A band-filling lower bound for the Hubbard model on the face-centred cubic lattice at n = 5/3

Spin-½ electrons move on an infinite three-dimensional lattice. The bond vectors, in the lattice basis, are (1,0,0), (0,1,0), (0,0,1), (1,0,−1), (1,−1,0), (0,1,−1). Each site has twelve bonds.

  H = −Σ_bonds t T_ij + Σ_sites U d_i,

with T_ij = Σ_σ (c†_iσ c_jσ + h.c.), n_i = n_i↑ + n_i↓ and d_i = n_i↑ n_i↓. Here t = 1 and U = 2. There are n = 5/3 electrons per site, and e is the ground-state energy per site. How well does Pauli's principle for the Hubbard operators bound e?

Bounds are rounded outwards (lower ones down, upper ones up), and a tiny safety margin can shift even round values. Gaps come from the printed numbers.

All sites are equivalent, so a ground state averaged over lattice symmetries and spin rotations has ⟨n_iσ⟩ = 5/6. Split c_σ into ξ_σ = c_σ(1 − n_−σ) and η_σ = c_σ n_−σ. Their mean anticommutators are 1/6 and 5/6, with no cross term. On a site Σ_σ η†η = 2d and ξ†η = 0, so for any μ and λ, H − μN is a quadratic form in (ξ, η). Each level ε of the hopping matrix gives it the block [[ε − μ, ε − λ], [ε − λ, ε − μ + 1]]. Since 0 ≤ A†A ≤ {A, A†} for any sum A of these operators, the matching block of occupations lies between 0 and diag(1/6, 5/6). Its least energy f is the sum of the negative eigenvalues of that diagonal matrix times the form's block. They solve E² − τE + D = 0, with τ the product's trace and D its determinant. With both spins,
  e ≥ (5/3)μ + 2 avg f(ε),
where avg is the mean over the levels.

The band is ε = −2 cos k₁ − 2 cos k₂ − 2 cos k₃ − 2 cos(k₁ − k₃) − 2 cos(k₁ − k₂) − 2 cos(k₂ − k₃). Let w sum the products of t over the walks of j steps from the origin to each site. By j:
    1: 1 on (−1,0,0), (−1,0,1), (−1,1,0), (0,−1,0), (0,−1,1), (0,0,−1), (0,0,1), (0,1,−1), (0,1,0), (1,−1,0), (1,0,−1), (1,0,0). Σw² = 12.
    2: 12 on (0,0,0); 4 on 18 sites; 2 on 24 sites; 1 on 12 sites. Σw² = 540.
    3: 48 on (0,0,0); 45 on 12 sites; 24 on 6 sites; 18 on 24 sites; 12 on 12 sites; 9 on 24 sites; 6 on 8 sites; 3 on 48 sites; 1 on 12 sites. Σw² = 42240.
    4: 540 on (0,0,0); 360 on 12 sites; 288 on 6 sites; 204 on 24 sites; 148 on 12 sites; 96 on 24 sites; 72 on 8 sites; 52 on 48 sites; 36 on 6 sites; 24 on 36 sites; 16 on 24 sites; 12 on 24 sites; 6 on 24 sites; 4 on 48 sites; 1 on 12 sites. Σw² = 4038300.
    5: 4320 on (0,0,0); 3520 on 12 sites; 2640 on 6 sites; 2080 on 24 sites; 1600 on 12 sites; 1240 on 24 sites; 960 on 8 sites; 710 on 48 sites; 480 on 6 sites; 405 on 12 sites; 370 on 24 sites; 280 on 24 sites; 220 on 24 sites; 160 on 24 sites; 115 on 48 sites; 100 on 24 sites; 50 on 48 sites; 40 on 12 sites; 30 on 24 sites; 25 on 24 sites; 20 on 24 sites; 10 on 48 sites; 5 on 48 sites; 1 on 12 sites. Σw² = 423550512.
The moment M_j = avg ε^j is (−1)^j w at the start, and M_2j = Σw². These and longer walks give M_1 = 0, M_2 = 12, M_3 = −48, M_4 = 540, M_5 = −4320, M_6 = 42240, M_7 = −403200 and M_8 = 4038300.

A site's |t| add up to 12, so x = ε/12 lies in [−1, 1], and any polynomial p(x) ≤ f there gives a bound. It suffices that p ≤ 0, p ≤ τ and p² − τp + D ≥ 0, which exact root isolation confirms. The mean of x^j is M_j/12^j.
  μ = 3.9, λ = 3.4: τ = ε − 46/15, D = −5/144, p = −7.758x² + 9.965x − 3.208, and 6.5 + 2(−3.208 − 7.758 × 1/12) gives e ≥ −1.2090.
  μ = 3.9, λ = 3.4: τ = ε − 46/15, D = −5/144, p = −13.284x⁴ − 15.327x³ − 3.68x² + 12.412x − 3.091, and 6.5 + 2(−3.091 − 3.68 × 1/12 − 15.327 × (−1/36) − 13.284 × 5/192) gives e ≥ −0.1358.
  μ = 4, λ = 3.4: τ = ε − 19/6, D = −(1/36)ε + 11/180, p = −37.722x⁶ − 73.758x⁵ − 44.416x⁴ − 6.014x³ + 1.648x² + 12.239x − 3.198, and 20/3 + 2(−3.198 + 1.648 × 1/12 − 6.014 × (−1/36) − 44.416 × 5/192 − 73.758 × (−5/288) − 37.722 × 55/3888) gives e ≥ 0.0599.
For the last, with each entry rounded from its exact value:
ε | τ | D | roots | f | p
−12 | −15.167 | 0.394 | −15.141, −0.026 | −15.167 | −16.155
−9 | −12.167 | 0.311 | −12.141, −0.026 | −12.167 | −12.177
−6 | −9.167 | 0.228 | −9.142, −0.025 | −9.167 | −9.214
−3 | −6.167 | 0.144 | −6.143, −0.024 | −6.167 | −6.171
0 | −3.16667 | 0.06111 | −3.14725, −0.01942 | −3.16667 | −3.19800
3 | −0.167 | −0.022 | −0.254, 0.087 | −0.254 | −0.384
6 | 2.833 | −0.106 | −0.037, 2.870 | −0.037 | −3.089
9 | 5.833 | −0.189 | −0.032, 5.866 | −0.032 | −33.899
12 | 8.833 | −0.272 | −0.031, 8.864 | −0.031 | −151.221

Upper bounds come from trial states. Uncorrelated sites, filled at random so as to minimize just the on-site terms, have energy 4/3. A Hartree–Fock state with no appreciable local spins and about equal densities on all sites gives e ≤ 0.1793. Separate rods holding 13/24 of the bonds, in matrix-product states of bond dimension 50, give e ≤ 0.5393. A gap is the distance from a lower bound to 0.1793, relative to the energy 4/3 − 0.1793 ≈ 1.1540 gained over the uncorrelated sites.

Higher degrees use longer walks:
highest degree allowed | μ | λ | lower bound | gap | seconds
2 | 3.9 | 3.4 | −1.2090 | 120% | 0.3
4 | 3.9 | 3.4 | −0.1358 | 27% | 0.1
6 | 4 | 3.4 | 0.0599 | 10% | 0.2
8 | 4.03 | 3.46 | 0.0826 | 8.4% | 0.2
12 | 4.19 | 3.61 | 0.1172 | 5.4% | 0.5
16 | 4.17 | 3.58 | 0.1205 | 5.1% | 2
24 | 4.14 | 3.53 | 0.1263 | 4.6% | 1

Bounding the two parts of H separately gives −1.2337 for the free band (at degree 24) and 4/3 for the on-site term, or 0.0996 together, a gap of 6.9%. With λ = μ, so that no multiple of ξ†η = 0 is added to H − μ Σ c†c, degree 24 gives −0.1646 in place of 0.1263.

Anderson's bound instead spreads one cell of H − μN over equivalent terms of an operator h on the sites 011 012 021 101 110 111, numbered from 1, and takes its lowest level over all particle numbers. Sites are named by position, so 100 is the site at (1,0,0). The best weights, at μ = 6, round to
  h = −4(T_12 + T_13 + T_14 + T_15 + T_26 + T_36 + T_46 + T_56)/8 − T_16 − (T_23 + T_45)/2 + 0.5(d_1 + d_6)/2 + 1.5(d_2 + d_3 + d_4 + d_5)/4 − 2.5(n_1 + n_6)/2 − 3.5(n_2 + n_3 + n_4 + n_5)/4.
With 0, 1, 2, … electrons the lowest levels are about 0.00, −3.29, −6.52, −7.87, −9.13, −9.38, −9.64, −9.84, −10.000, −10.000, −10.000, −10.000, −10.000. The proved minimum gives e ≥ −10.0001 + 6 × 5/3 = −0.0001.
Below, n varies, and new upper bounds are from mean-field states.
n | separate parts | degree 24 | cluster | upper bound
1 | −2.6535 | −2.2328 | −3.5742 | −2.1132
5/4 | −1.8051 | −1.5964 | −2.3994 | −1.4856
3/2 | −0.7291 | −0.6506 | −1.0001 | −0.5751
5/3 | 0.0996 | 0.1263 | −0.0001 | 0.1793
7/4 | 0.5512 | 0.5605 | 0.4999 | 0.5979
The cluster never beats the degree-24 bound here.

Result: 0.1263 ≤ e ≤ 0.1793, a gap of 4.6%. The lower bound comes from band filling at degree 24, by a separate certificate that is not shown.